A rotating quantum dot: 4 electrons (3 up, 1 down) with angular momentum 5 at coupling 2

In the 2D continuum and in oscillator units, 4 electrons (3 up, 1 down) have H = Σ (pᵢ² + rᵢ²)/2 + Σ 2/rᵢⱼ, with six pairs. Bound the lowest energy E with total angular momentum 5.

Final and intermediate bounds are rounded outwards (lower ones down, upper ones up), with their coefficients rounded in the safe direction. Gaps come from the printed bounds.

1. No repulsion. Angular momentum 5 takes at least 5 quanta, so E ≥ 5 + 4 = 9.

2. A tangent. 1/r is convex in r², so 1/r ≥ 3/(2d) − r²/(2d³) for any d > 0, which leaves a solvable oscillator. The sum of rᵢⱼ² is the particle number times the sum of squared distances from the centre of mass, so only the relative modes soften, to a frequency Ω. Here Ω² = 1 − 8/d³ and the constant is 18/d. The 5 quanta cost 1 each in the centre of mass and Ω < 1 otherwise, so with zero-point motion the oscillators give at least 1 + 8Ω. At and near the optimized d:
d = 2.4: Ω = √(1 − 8/2.4³) ≥ 0.6490 and E ≥ 1 + 8·0.6490 + 18/2.4 = 13.692
d = 2.65: Ω = √(1 − 8/2.65³) ≥ 0.7550 and E ≥ 1 + 8·0.7550 + 18/2.65 ≥ 13.832
d = 3.3: Ω = √(1 − 8/3.3³) ≥ 0.8816 and E ≥ 1 + 8·0.8816 + 18/3.3 ≥ 13.507

3. A determinant. Fill the unit oscillator's orbitals, labelled by right and left circular quanta: (0,0) (1,0) (2,0) for spin up; (2,0) for spin down. The pair distribution follows from the form factors ⟨a|e^(ik·r)|b⟩, quoted without e^(−x/2), where x = k²/2. Each mode contributes the Laguerre polynomial Lₙ(y) on the diagonal, and the squared modulus (m!/n!)y^(n−m)[Lₘ^(n−m)(y)]² between m < n quanta, with y = x/2. The squared form factors between different orbitals are x/2 for (0,0)(1,0); x²/8 for (0,0)(2,0); x − x²/2 + x³/16 for (1,0)(2,0).
The diagonal form factors sum to 4 − 5x/2 + x²/4, whose square is 16 − 20x + 33x²/4 − 5x³/4 + x⁴/16.
Exchange removes the sum of all squared moduli, 3 + 3x²/4 − x³/8 + x⁴/64 (spin up) and 1 − 2x + 5x²/4 − x³/4 + x⁴/64 (spin down).
Halving the rest, Σ⟨e^(ik·rᵢⱼ)⟩ = (6 − 9x + 25x²/8 − 7x³/16 + x⁴/64)e^(−x). By Fourier transformation, xʲe^(−x) adds to ⟨rˢ⟩ the Gaussian's value times (−s/2)(1 − s/2)…(j − 1 − s/2).
In Σ⟨1/rᵢⱼ⟩ the powers of x count as 1, 1/2, 3/4, 15/8, … times √(π/2), which gives (6 − 9/2 + 75/32 − 105/128 + 105/1024)·√(π/2) ≤ 3.9179.
Its centre of mass isn't in the ground state, so the determinant is kept whole, with the oscillator energy 9, half of it kinetic.

4. The upper bound. Stretching that state by t gives ⟨H⟩ ≤ 9/(2t²) + 9t²/2 + 7.8358/t. At t = 1.2, E ≤ 16.135.

Result: 13.832 ≤ E ≤ 16.135. The gap is 32.3% of the trial energy's rise above step 1, 7.135.

The single tangent and the same determinant at other couplings, with gaps relative to the upper bound's rise above 9:
Coupling 0.4: 10.0228 ≤ 1 + 8·√(1 − 1.6/2.4³) + 3.6/2.4 ≤ E ≤ (9/2)(1.04² + 1/1.04²) + 1.56716/1.04 ≤ 10.5346, a gap of 33.4%
Coupling 1.2: 11.9787 ≤ 1 + 8·√(1 − 4.8/2.5³) + 10.8/2.5 ≤ E ≤ (9/2)(1.12² + 1/1.12²) + 4.70148/1.12 ≤ 13.4300, a gap of 32.8%
Coupling 3: 16.029 ≤ 1 + 8·√(1 − 12/2.8³) + 27/2.8 ≤ E ≤ (9/2)(1.28² + 1/1.28²) + 11.7537/1.28 ≤ 19.302, a gap of 31.8%
Coupling 5: 20.102 ≤ 1 + 8·√(1 − 20/3.1³) + 45/3.1 ≤ E ≤ (9/2)(1.42² + 1/1.42²) + 19.5895/1.42 ≤ 25.101, a gap of 31.0%
Coupling 10: 29.030 ≤ 1 + 8·√(1 − 40/3.63³) + 90/3.63 ≤ E ≤ (9/2)(1.7² + 1/1.7²) + 39.179/1.7 ≤ 37.609, a gap of 30.0%

Second case. 4 electrons (2 up, 2 down) have H = Σ (pᵢ² + rᵢ²)/2 + Σ 2/rᵢⱼ, with six pairs.

1. No repulsion. As in the last case.

2. A tangent. As in the last case.

3. A determinant. Fill the unit oscillator's orbitals, labelled by right and left circular quanta: (0,0) (1,0) for spin up; (1,0) (3,0) for spin down. The squared form factors between different orbitals are x/2 for (0,0)(1,0); 3x²/8 − x³/8 + x⁴/96 for (1,0)(3,0).
The diagonal form factors sum to 4 − 5x/2 + 3x²/8 − x³/48, whose square is 16 − 20x + 37x²/4 − 49x³/24 + 47x⁴/192 − x⁵/64 + x⁶/2304.
Exchange removes the sum of all squared moduli, 2 + x²/4 (spin up) and 2 − 4x + 4x² − 17x³/12 + 43x⁴/192 − x⁵/64 + x⁶/2304 (spin down).
Halving the rest, Σ⟨e^(ik·rᵢⱼ)⟩ = (6 − 8x + 5x²/2 − 5x³/16 + x⁴/96)e^(−x).
In Σ⟨1/rᵢⱼ⟩ the powers of x count as 1, 1/2, 3/4, 15/8, … times √(π/2), which gives (6 − 4 + 15/8 − 75/128 + 35/512)·√(π/2) ≤ 4.2080.
Its centre of mass isn't in the ground state, so the determinant is kept whole, with the oscillator energy 9, half of it kinetic.

4. The upper bound. Stretching that state by t gives ⟨H⟩ ≤ 9/(2t²) + 9t²/2 + 8.416/t. At t = 1.21, E ≤ 16.618.

Result: 13.832 ≤ E ≤ 16.618. The gap is 36.6% of the trial energy's rise above step 1, 7.618.

The single tangent and the same determinant at other couplings, with gaps relative to the upper bound's rise above 9:
Coupling 0.4: 10.0228 ≤ 1 + 8·√(1 − 1.6/2.4³) + 3.6/2.4 ≤ E ≤ (9/2)(1.05² + 1/1.05²) + 1.6832/1.05 ≤ 10.6460, a gap of 37.9%
Coupling 1.2: 11.978 ≤ 1 + 8·√(1 − 4.8/2.5³) + 10.8/2.5 ≤ E ≤ (9/2)(1.13² + 1/1.13²) + 5.0496/1.13 ≤ 13.739, a gap of 37.2%
Coupling 3: 16.029 ≤ 1 + 8·√(1 − 12/2.8³) + 27/2.8 ≤ E ≤ (9/2)(1.3² + 1/1.3²) + 12.624/1.3 ≤ 19.979, a gap of 36.0%
Coupling 5: 20.102 ≤ 1 + 8·√(1 − 20/3.1³) + 45/3.1 ≤ E ≤ (9/2)(1.45² + 1/1.45²) + 21.04/1.45 ≤ 26.112, a gap of 35.1%
Coupling 10: 29.030 ≤ 1 + 8·√(1 − 40/3.63³) + 90/3.63 ≤ E ≤ (9/2)(1.74² + 1/1.74²) + 42.08/1.74 ≤ 39.295, a gap of 33.9%

Those upper bounds use this case's own determinant. H doesn't involve spin, so every level of the more polarized first case also occurs here, and its upper bounds carry over. At coupling 2 that improves 16.618 to E ≤ 16.135.